Exactly solvable pieces for the spin-1/2 Heisenberg model on a bond-depleted triangular lattice, J = (2/3, −1)

Spins 1/2 sit on an infinite triangular lattice with 1/4 of its bonds removed. Its 2D cell has four sites (A, B1 to B3), and B1(0,−1) is B1 shifted by (0,−1) cells. Each cell's nine bonds form two symmetry classes:
class 1, J₁ = 2/3: B1–B2, B1–B3, B2–B3 (making triangles)
class 2, J₂ = −1: A–B1, A–B1(0,−1), A–B2, A–B2(−1,0), A–B3(−1,0), A–B3(0,−1) (making a connected net)
H = Σ J Sᵢ·Sⱼ counts each bond once, with ħ = 1. Bound the ground-state energy per site, e.

Decimal bounds are rounded outwards (lower ones down, upper ones up). Gaps and percentages come from the printed numbers.

Let cₖ be the mean of ⟨S·S⟩ over class k. The classes have 3/4 and 3/2 bonds per site, so e = (1/2)c₁ − (3/2)c₂. An operator inequality on a small piece, averaged over its symmetry copies, constrains c₁ and c₂ in any state. Minimizing e under such constraints gives a lower bound. A piece's sites are numbered as listed, and a sum of spins shares its letter with its quantum number.

Single bonds allow −3/4 ≤ c₁, c₂ ≤ 1/4, so e ≥ −3/4, with the optimum c = (−3/4, 1/4).

Stars.
(a) On the two-arm star {B1, B2, B3}, K = S₂+S₃ and T = S₁+K give S₁·K = (1/2)T(T+1) − (1/2)K(K+1) − 3/8, with minimum −1 at (K, T) = (1, 1/2) (next 0 at (0, 1/2), then 1/2 at (1, 3/2)). Its two bonds of class 1 give 2c₁ ≥ −1, which the last optimum's −3/2 violates.
By c₂ ≤ 1/4 and (a), e = (3/2)(−c₂) + (1/4)(2c₁) ≥ −3/8 − 1/4 = −5/8, now at c = (−1/2, 1/4).

Simplices.
(b) On the triangle {B1, B2, B3}, T = S₁+S₂+S₃ gives S₁·S₂ + S₁·S₃ + S₂·S₃ = (1/2)T(T+1) − 9/8, with minimum −3/4 at T = 1/2 (next 3/4 at 3/2). Its three bonds of class 1 give 3c₁ ≥ −3/4, which the last optimum's −3/2 violates.
By c₂ ≤ 1/4 and (b), e = (3/2)(−c₂) + (1/6)(3c₁) ≥ −3/8 − 1/8 = −1/2, now at c = (−1/4, 1/4).

Complete multipartite pieces gain nothing, as c = (−1/4, 1/4) still satisfies the one inequality kept for these pieces: 2c₁ + 2c₂ ≥ −2, from equal weights on the square {A, B3, B1, B2} (opposite corners first).

Pieces with weighted inner bonds.
(c) On the triangle {A, B1, B2}, K = S₂+S₃ and T = S₁+K give −2S₁·K + S₂·S₃ = −T(T+1) + (3/2)K(K+1), with minimum −3/4 at (K, T) = (0, 1/2) and (1, 3/2) (next 9/4 at (1, 1/2)). Its bonds 2–3 (class 1) and 1–2, 1–3 (class 2), counted with their weights, give c₁ − 4c₂ ≥ −3/4, which the last optimum's −5/4 violates.
By (b) and (c), e = (1/24)(3c₁) + (3/8)(c₁ − 4c₂) ≥ −1/32 − 9/32 = −5/16, now at c = (−1/4, 1/8).

Trial states give upper bounds.
Point the spins in a plane, with A at 0°, B1 at 15°, B2 at 345°, B3 at 75°, and turn them by 30° and 45° per cell along the two axes. Then c₁ = (1/12)cos 30° + (1/12)cos 60° + (1/12)cos 90° and c₂ = (1/12)cos 15° + (1/12)cos 30° + (1/12)cos 45°, so e ≤ −0.2604.
Or isolate the bond {A, B1} and the bond {B2, B3}, repeated in every cell. Rotation-averaged ground states make all other bonds vanish. So e ≤ (−1/4 − 1/2)/4 = −3/16 = −0.1875.

Each row keeps the pieces above it, except in the last column. Gaps run from the exact fractions above to the −0.2604 of the coplanar state, relative to its magnitude.
pieces added | inequalities kept for these pieces (the strongest for each left side) | e ≥ | gap | e ≥ from these and single bonds
single bonds | 4 | −0.7500 | 188% | −0.7500
stars | 5 | −0.6250 | 140% | −0.6250
simplices | 2 | −0.5000 | 92% | −0.5000
complete multipartite pieces | 1 | −0.5000 | 92% | −0.7500
pieces with weighted inner bonds | 22 | −0.3125 | 20% | −0.3334
The last column also rests on:
  4c₁ + 2c₂ ≥ −3/2, from weights 2 (3–4) and 1 (1–3, 1–4, 2–3, 2–4) on the braced square {A, B3, B1, B2}
  for pieces with weighted inner bonds, e = (7/18)(c₁ − 4c₂) + (1/36)(4c₁ + 2c₂) ≥ −7/24 − 1/24 = −1/3
Of the inequalities kept in all rows together, 25 aren't printed above, as no bound in the table needs them.

So −0.3125 ≤ e ≤ −0.2604. The coplanar state, with c ≈ (0.11384, 0.21159), leaves slack 1.0915 in (b) and 0.0175 in (c). Multiplied by 1/24 and 3/8, that is 87% and 13% of the gap of 0.0521. With e ≤ −0.2604, single bonds and the lettered inequalities force −0.250 ≤ c₁ ≤ 0.167; 0.090 ≤ c₂ ≤ 0.230.

Varying J₁ alone needs no new inequality. The bound is then a broken line:
J₁ | optimal c | e ≥
0 to 1/2 | (1/4, 1/4) | −3/8 + (3/16)J₁
1/2 to 2 | (−1/4, 1/8) | −3/16 − (3/16)J₁
From J₁ = 0 to 1/2 the bound equals the energy of the fully polarized state, which is therefore a ground state there.